Exactly solvable pieces for the SU(4) Heisenberg model on the body-centred tetragonal lattice, J = (1/4, 1)

SU(4) spins, each with four colours, sit on the infinite body-centred tetragonal lattice (square layers, each over the squares' centres of the last). Its 3D cell has one site (A), and A(0,0,1) is A shifted by (0,0,1) cells. Each cell's six bonds form two symmetry classes:
class 1, J₁ = 1/4: A–A(0,0,1), A–A(1,−1,0) (in a layer, making sheets)
class 2, J₂ = 1: A–A(1,0,0), A–A(0,1,0), A–A(1,0,1), A–A(0,1,1) (between layers, making a connected net)
H = Σ J Pᵢⱼ counts each bond once, and Pᵢⱼ swaps two sites' colours. Bound the ground-state energy per site, e.

Decimal bounds are rounded outwards (lower ones down, upper ones up). Gaps and percentages come from the printed numbers.

Let pₖ be the mean of ⟨P⟩ over class k. The classes have 2 and 4 bonds per site, so e = (1/2)p₁ + 4p₂. An operator inequality on a small piece, averaged over its symmetry copies, constrains p₁ and p₂ in any state. Minimizing e under such constraints gives a lower bound. A piece's sites are numbered as listed. The sum C of all swaps within a set equals Σ (column − row) over the boxes of its Young diagram, which has at most four rows, and subsets' diagrams combine by the Littlewood–Richardson rule. Diagrams are given by row lengths, in the order of the C terms.

Single bonds allow −1 ≤ p₁, p₂ ≤ 1, so e ≥ −9/2, with the optimum p = (−1, −1).

Stars.
(a) On the eight-arm star {A, A(1,0,0), A(−1,0,0), A(0,1,0), A(0,−1,0), A(1,0,1), A(−1,0,−1), A(0,1,1), A(0,−1,−1)}, P₁₂+P₁₃+P₁₄+P₁₅+P₁₆+P₁₇+P₁₈+P₁₉ = C(1…9) − C(2…9) has minimum −3, at [3,3,2,1] [3,3,2] (C = −3, 0), [4,2,2,1] [4,2,2] (C = −1, 2), [4,3,1,1] [4,3,1] (C = 1, 4) and others, and next −2. Its eight bonds of class 2 give 8p₂ ≥ −3, which the last optimum's −8 violates.
(b) On the twelve-arm star {A, A(1,0,0), A(−1,0,0), A(0,1,0), A(0,−1,0), A(0,0,1), A(0,0,−1), A(1,−1,0), A(−1,1,0), A(1,0,1), A(−1,0,−1), A(0,1,1), A(0,−1,−1)}, P₁₂+P₁₃+P₁₄+P₁₅+P₁₆+P₁₇+P₁₈+P₁₉+P₁,₁₀+P₁,₁₁+P₁,₁₂+P₁,₁₃ = C(1…13) − C(2…13) has minimum −3, at [4³,1] [4³] (C = 3, 6), [5,4,3,1] [5,4,3] (C = 6, 9), [5,5,2,1] [5,5,2] (C = 9, 12) and others, and next −2. Its four class-1 and eight class-2 bonds give 4p₁ + 8p₂ ≥ −3, which the last optimum's −12 violates.
By (a) and (b), e = (3/8)(8p₂) + (1/8)(4p₁ + 8p₂) ≥ −9/8 − 3/8 = −3/2, now at p = (0, −3/8).

Simplices gain nothing, as p = (0, −3/8) still satisfies the one inequality kept for these pieces: p₁ + 2p₂ ≥ −3, from equal weights on the triangle {A, A(1,0,0), A(0,1,0)}.

Complete multipartite pieces.
(c) On the complete bipartite graph of 2 + 4 sites {A, A(1,0,0), A(0,1,0), A(0,0,−1), A(1,−1,0), A(1,0,1)}, P₁₃+P₁₄+P₁₅+P₁₆+P₂₃+P₂₄+P₂₅+P₂₆ = C(1…6) − C(3…6) − C(1,2) has minimum −4, at [2,2,1,1] [2,2] [1,1] (C = −5, 0, −1), [3,1³] [3,1] [1,1] (C = −3, 2, −1), [2,2,1,1] [2,1,1] [2] (C = −5, −2, 1) and others, and next −3. Its bonds 1–4, 1–5, 2–3, 2–6 (class 1) and 1–3, 1–6, 2–4, 2–5 (class 2) give 4p₁ + 4p₂ ≥ −4, which the last optimum's −3/2 satisfies.
They gain nothing, as p = (0, −3/8) still satisfies all 6 inequalities kept for these pieces. The others aren't listed here.

Pieces with weighted inner bonds gain nothing, as p = (0, −3/8) still satisfies all 67 inequalities kept for these pieces, which aren't listed here.

Trial states give upper bounds.
A group of n sites, antisymmetrized in n colours, has P = −1 inside. Between groups of n and m sites with s colours in common, ⟨P⟩ = s/(nm).
Colour {A, A(1,0,1)} with 1,2 and {A(−1,0,0), A(0,0,1)} with 3,4, and repeat by (1,1,1), (1,0,2) and (1,−1,−1). Then p₁ = (4 × 0 + 4 × 1/2)/8 = 1/4 and p₂ = (2 × (−1) + 12 × 0 + 2 × 1/2)/16 = −1/16, so e ≤ −1/8 = −0.125.
Colour {A, A(−1,0,0), A(0,−1,0), A(0,0,1)} with 1,2,3,4, and repeat by (1,1,1), (1,0,2) and (1,−1,−1). Then p₁ = (2 × (−1) + 6 × 1/4)/8 = −1/16 and p₂ = (4 × (−1) + 12 × 1/4)/16 = −1/16, so e ≤ −9/32 = −0.28125.
Random colours have e = 9/8, and the second state gains 45/32 on that.

Each row keeps the pieces above it, except in the last column. Gaps run from the exact fractions above to the −9/32 of the second state, relative to that gain.
pieces added | inequalities kept for these pieces (the strongest for each left side) | e ≥ | gap | e ≥ from these and single bonds
single bonds | 4 | −4.5000 | 300% | −4.5000
stars | 7 | −1.5000 | 87% | −1.5000
simplices | 1 | −1.5000 | 87% | −4.5000
complete multipartite pieces | 6 | −1.5000 | 87% | −2.2500
pieces with weighted inner bonds | 67 | −1.5000 | 87% | −2.3929
The last column also rests on:
  8p₂ ≥ −4, from equal weights on the complete bipartite graph of 2 + 4 sites {A, A(0,0,1), A(−1,0,0), A(0,−1,0), A(1,0,1), A(0,1,1)}
  −p₁ + 12p₂ ≥ −7, from weights 2 (1–3, 1–4, 1–5, 2–3, 2–4, 2–5) and −1 (1–2) on the 5-site piece {A, A(0,0,1), A(−1,0,0), A(0,−1,0), A(1,0,1)}
  8p₁ + 16p₂ ≥ −10, from weights 2 (1–2, 1–3, 1–4, 1–5, 1–6, 1–7, 1–8, 1–9) and 1 (2–4, 2–5, 3–4, 3–5, 6–8, 6–9, 7–8, 7–9) on the 9-site piece {A, A(1,0,0), A(0,1,1), A(0,1,0), A(1,0,1), A(−1,0,0), A(0,−1,−1), A(0,−1,0), A(−1,0,−1)}
  for complete multipartite pieces, e = (1/8)(4p₁ + 4p₂) + (7/16)(8p₂) ≥ −1/2 − 7/4 = −9/4
  for pieces with weighted inner bonds, e = (3/14)(−p₁ + 12p₂) + (5/56)(8p₁ + 16p₂) ≥ −3/2 − 25/28 = −67/28
Of the inequalities kept in all rows together, 74 aren't printed above, as no bound in the table needs them.

So −1.5000 ≤ e ≤ −0.2812. The second state leaves slack 5/2 in (a) and 9/4 in (b). Multiplied by 3/8 and 1/8, that is 77% and 23% of the gap of 39/32. With e ≤ −9/32, single bonds and the lettered inequalities force p₁ ≥ −0.813; −0.375 ≤ p₂ ≤ 0.032.

Varying J₁ alone also uses:
  4p₁ ≥ −3, from equal weights on the four-arm star {A, A(0,0,1), A(0,0,−1), A(1,−1,0), A(−1,1,0)}
The bound is then a broken line:
J₁ | optimal p | e ≥
0 to 1 | (0, −3/8) | −3/2
1 to 2 | (−3/4, 0) | −(3/2)J₁